How much charge puts NH⁷⁺'s 1sσ level at −625/18?

An electron in ℝ³ has H = −½Δ − λ(7/r_A + 1/r_B) in atomic units, with A and B fixed 0.12 apart. 1sσ is the lowest level with axial angular momentum 0. We enclose the coupling λ at which its energy is −625/18.

Bounds are rounded outwards (lower ones down, upper ones up), and the denominator ⟨P·WP⟩ is rounded down. Gaps come from the printed bounds.

Put ξ = (r_A+r_B)/0.12, η = (r_B−r_A)/0.12 and ψ = e^(−0.5ξ)P(ξ,η). Times 2r_Ar_B, the equation becomes LP = λWP, with W = 0.96ξ + 0.72η ≥ 0.24 and
LP = −(ξ²−1)(P_ξξ − P_ξ) − 2ξ(P_ξ − 0.5P) − (1−η²)(P_ηη − 0.25P) + 2ηP_η.
L is symmetric for the weight e^(−ξ), under which ξ and η are independent, with ⟨ξ⟩ = 2, ⟨ξ²⟩ = 5, ⟨η²⟩ = 1/3, ⟨η⁴⟩ = 1/5, ⟨η⁶⟩ = 1/7 and ⟨η⁸⟩ = 1/9.

λ is the lowest eigenvalue of this problem, and Temple's bound needs a floor ρ under the second. The values of 1/λ are the eigenvalues of the attraction relative to −½Δ + 625/18. For one charge Z they are (3/25)Z times 1 (once), 1/2, 1/3, …, from hydrogen's levels at m = 0. By Weyl's inequality, the sum's second is at most A's second plus B's first. So 1/λ₂ ≤ (21/25)(1/2) + (3/25)(1), and ρ = 50/27 will do. Adding the two top ones already gives λ ≥ 25/24.

L acts as
L(1) = 0.25 + ξ − 0.25η²,
L(η) = 2.25η + ξη − 0.25η³,
L(η²) = −2 + 6.25η² + ξη² − 0.25η⁴,
so P = 10 + 4η + η² has LP = 0.5 + 10ξ + 9η + 4ξη + 3.75η² + ξη² − η³ − 0.25η⁴ and WP = 9.6ξ + 7.2η + 3.84ξη + 2.88η² + 0.96ξη² + 0.72η³.
Then ⟨P·LP⟩/⟨P·WP⟩ ≈ 253.4810/235.7760, the mean, is between 1.07509 and 1.0751, so λ ≤ 1.0751. The residual f = LP − 1.08WP is
0.5 − 0.368ξ + 1.224η − 0.1472ξη + 0.6396η² − 0.0368ξη² − 1.7776η³ − 0.25η⁴.
Averaged over η, f² is about 0.5368 − 0.5226ξ + 0.1519ξ², and its exact coefficients give ⟨f²⟩ ≤ 0.252. The variance is at most ⟨f²/W⟩/⟨P·WP⟩, and W ≥ 0.24 puts that under 0.252/(0.24×235.7760) ≤ 0.00446. Temple's bound, mean − variance/(ρ − mean), is λ ≥ 1.07509 − 0.00446/(50/27 − 1.0751) ≥ 1.0693.

Goerisch's device recovers what W ≥ 0.24 wastes: for any polynomial w, ⟨f²/W⟩ ≤ 2⟨fw⟩ − ⟨Ww²⟩ + ⟨(f−Ww)²⟩/0.24. From 1.05 at w = 0, the best w of degrees (0,1) in ξ and η gives 0.743 (λ ≥ 1.07103), (1,2) gives 0.494 (λ ≥ 1.07239), (1,4) gives 0.252 (λ ≥ 1.07371), (2,6) gives 0.181 (λ ≥ 1.07410) and (4,8) gives 0.148 (λ ≥ 1.07428).

At w = 0, dropping any term but the 10 from 10 + 4η + η² leaves [0.38, 1.13] without 4η and [1.004, 1.078] without η².

Lehmann's method maximizes Temple's bound over all P of given degrees in ξ and η, still with ρ = 50/27. The small w has the same degrees as P, and the large w, which the gap refers to, one more in ξ and two more in η. Each row raises whichever degree turns out to help more.
degrees | λ ≥ (small w) | λ ≥ (large w) | λ ≤ | gap/λ | time
(0,0) | 0.483 | 0.959 | 1.129 | 16% | 3 ms
(0,1) | 1.025 | 1.064 | 1.078 | 1.3% | 4 ms
(0,2) | 1.0716 | 1.0740 | 1.0751 | 0.10% | 9 ms
(1,2) | 1.07374 | 1.07454 | 1.07496 | 0.039% | 30 ms
(1,3) | 1.07451 | 1.07477 | 1.07494 | 0.016% | 30 ms
(2,3) | 1.074803 | 1.074874 | 1.074924 | 0.0047% | 70 ms
(3,3) | 1.074878 | 1.074904 | 1.074923 | 0.0018% | 0.1 s
(4,3) | 1.0749001 | 1.0749136 | 1.0749217 | 0.00075% | 0.2 s
(5,3) | 1.0749074 | 1.0749169 | 1.0749216 | 0.00044% | 0.2 s

By scaling, charges 7 and 1 at the distance 0.12λ have the energy (−625/18)/λ². By the virial theorem, distance times energy falls as they part, so NH⁷⁺ at 0.12 has 1sσ above (−625/18)/1.074916 ≥ −32.31.